Rydberg blockade on a 16-site patch of the kagome lattice, at detuning Δ = 0

16 atoms sit on a triangular grid of spacing 1 (dots are empty):
 .   .   .   1   .
   .   .   .   2
 3   4   5   6   7
   8   .   9   .
10  11  12  13  14
   .   .   .  15
 .   .   .  16   .
A radius of 1.3 blockades 22 pairs: 1–2, 2–6, 2–7, 3–4, 3–8, 4–5, 4–8, 5–6, 5–9, 6–7, 6–9, 8–10, 8–11, 9–12, 9–13, 10–11, 11–12, 12–13, 13–14, 13–15, 14–15, 15–16. No such pair may be doubly excited. In units of half the Rabi frequency, H = −Σ σˣᵢ − Δk on the allowed configurations, where k counts excited atoms and Δ = 0. Bound the lowest energy E₀.

Bounds, including those on Hψ/ψ, ⟨k⟩ and the cliques' levels, are rounded outwards (lower ones down, upper ones up). Widths come from the printed bounds.

Keeping the blockade only inside the cliques {1}, {2,6,7}, {3,4}, {5}, {8,10,11}, {9,12}, {13,14,15}, {16} enlarges the space, which can only lower the energy. Each clique is then a superatom whose drive grows as √size, with lowest level −√3 > −1.733, −√2 > −1.415 and −√1 = −1, so E₀ ≥ −3×1.733 − 2×1.415 − 3×1 = −11.029.

Off-diagonal elements are ≤ 0, so E₀ ≥ min Hψ/ψ for any ψ > 0 (Barta). The N(k) configurations with k excitations leave at most F(k) atoms free to be excited. Take ψ = 0.71ᵏ. Then Hψ/ψ (last column) is lowest for an excited set that leaves the most free:
k | N | such a set | its free atoms | F | −k/0.71 − 0.71F ≥
0 | 1 | {} | {1…16} | 16 | −11.36
1 | 16 | {1} | {3…16} | 14 | −11.35
2 | 98 | {1,7} | {3,4,5,8…16} | 12 | −11.34
3 | 292 | {1,7,16} | {3,4,5,8…14} | 10 | −11.33
4 | 447 | {1,7,14,16} | {3,4,5,8…12} | 8 | −11.32
5 | 348 | {1,3,5,7,10} | {12…16} | 5 | −10.6
6 | 131 | {1,3,5,7,10,12} | {14,15,16} | 3 | −10.59
7 | 21 | {1,3,5,7,10,12,14} | {16} | 1 | −10.57
8 | 1 | {1,3,5,7,10,12,14,16} | {} | 0 | −11.27
So this ψ gives E₀ ≥ −11.36. From above, ψ = 0.6ᵏ weights the rows by N×0.36ᵏ ≈ 1, 5.76, 12.7, 13.6, 7.51, 2.10, 0.285, 0.0165, 0.000282. The unrounded weights give ⟨k⟩ ≥ 2.660, so E₀ ≤ −(2/0.6)⟨k⟩ ≤ −8.86.

Now let ψ be any function of k. Barta gives E₀ ≥ −11.1 if every ratio r(k) = ψ(k+1)/ψ(k) has F(k)r(k) ≤ 11.1 − k/r(k−1). Rounding each down:
  r(0) = 11.1/16 → 0.6937
  r(1) = (11.1 − 1/0.6937)/14 → 0.6898
  r(2) = (11.1 − 2/0.6898)/12 → 0.6833
  r(3) = (11.1 − 3/0.6833)/10 → 0.6709
  r(4) = (11.1 − 4/0.6709)/8 → 0.6422
  r(5) = (11.1 − 5/0.6422)/5 → 0.6628
  r(6) = (11.1 − 6/0.6628)/3 → 0.6824
  r(7) = (11.1 − 7/0.6824)/1 → 0.842
and finally 11.1 − 8/0.842 ≈ 1.6 ≥ 0. This is a tridiagonal eigenproblem with squared off-diagonals (k+1)F(k) = 16, 28, 36, 40, 40, 30, 21, 8. Rayleigh's upper bound replaces F(k) by its mean (k+1)N(k+1)/N(k), giving 16, 2²×98/16 ≈ 24.5, 3²×292/98 ≈ 26.8, 4²×447/292 ≈ 24.5, 5²×348/447 ≈ 19.5, 6²×131/348 ≈ 13.6, 7²×21/131 ≈ 7.85, 8²×1/21 ≈ 3.05.

Or each excited atom brings its own factor:
atoms | neighbours | factor | true occupation ≈
1, 16 | 1: {2} | 0.91 | 0.41
3, 10 | 3: {4,8} | 0.7 | 0.30
7, 14 | 7: {2,6} | 0.8 | 0.32
2, 15 | 2: {1,6,7} | 0.42 | 0.06
4, 11 | 4: {3,5,8} | 0.62 | 0.11
5, 12 | 5: {4,6,9} | 0.78 | 0.23
6, 13 | 6: {2,5,7,9} | 0.43 | 0.07
8 | 8: {3,4,10,11} | 0.35 | 0.05
9 | 9: {5,6,12,13} | 0.45 | 0.10
Of the 1355 configurations, none is worse than the first of these three:
  {2,4,9,11,15} excited, none free: −2/0.42 − 2/0.62 − 1/0.45 ≥ −10.210
  {2,5,8,12,15} excited, none free: −2/0.42 − 2/0.78 − 1/0.35 ≥ −10.184
  {2,3,5,10,12,15} excited, none free: −2/0.42 − 2/0.7 − 2/0.78 ≥ −10.184
So E₀ ≥ −10.210, against −11.36 with one factor.

Barta's and Rayleigh's bounds, each optimized separately, with parameters counted after symmetry and widths relative to the 9.2137 that driving provably gains:
  ψ(k), from the two tridiagonal eigenvalues (8 parameters): [−11.0979, −8.8917], 24%
  a factor per excited atom (9 parameters): [−10.1239, −9.1928], 10%
  × a function of k (16 parameters): [−9.8019, −9.1970], 6.6%
  × a factor per free atom (22 parameters, 0.1 s): [−9.3010, −9.2129], 0.96%
  × pair factors at distance 2 in the blockade graph (32 parameters, 0.2 s): [−9.2720, −9.2131], 0.64%
  eigenvector (all 1355 configurations): [−9.2138, −9.2137]

Eigenvectors also give E₀ ≥ −8.4733 at Δ = −0.25 and −10.0548 at 0.25. By concavity in Δ, the ground state's ⟨k⟩ lies between 4(9.2137 − 8.4733) = 2.9616 and 4(10.0548 − 9.2137) = 3.3644.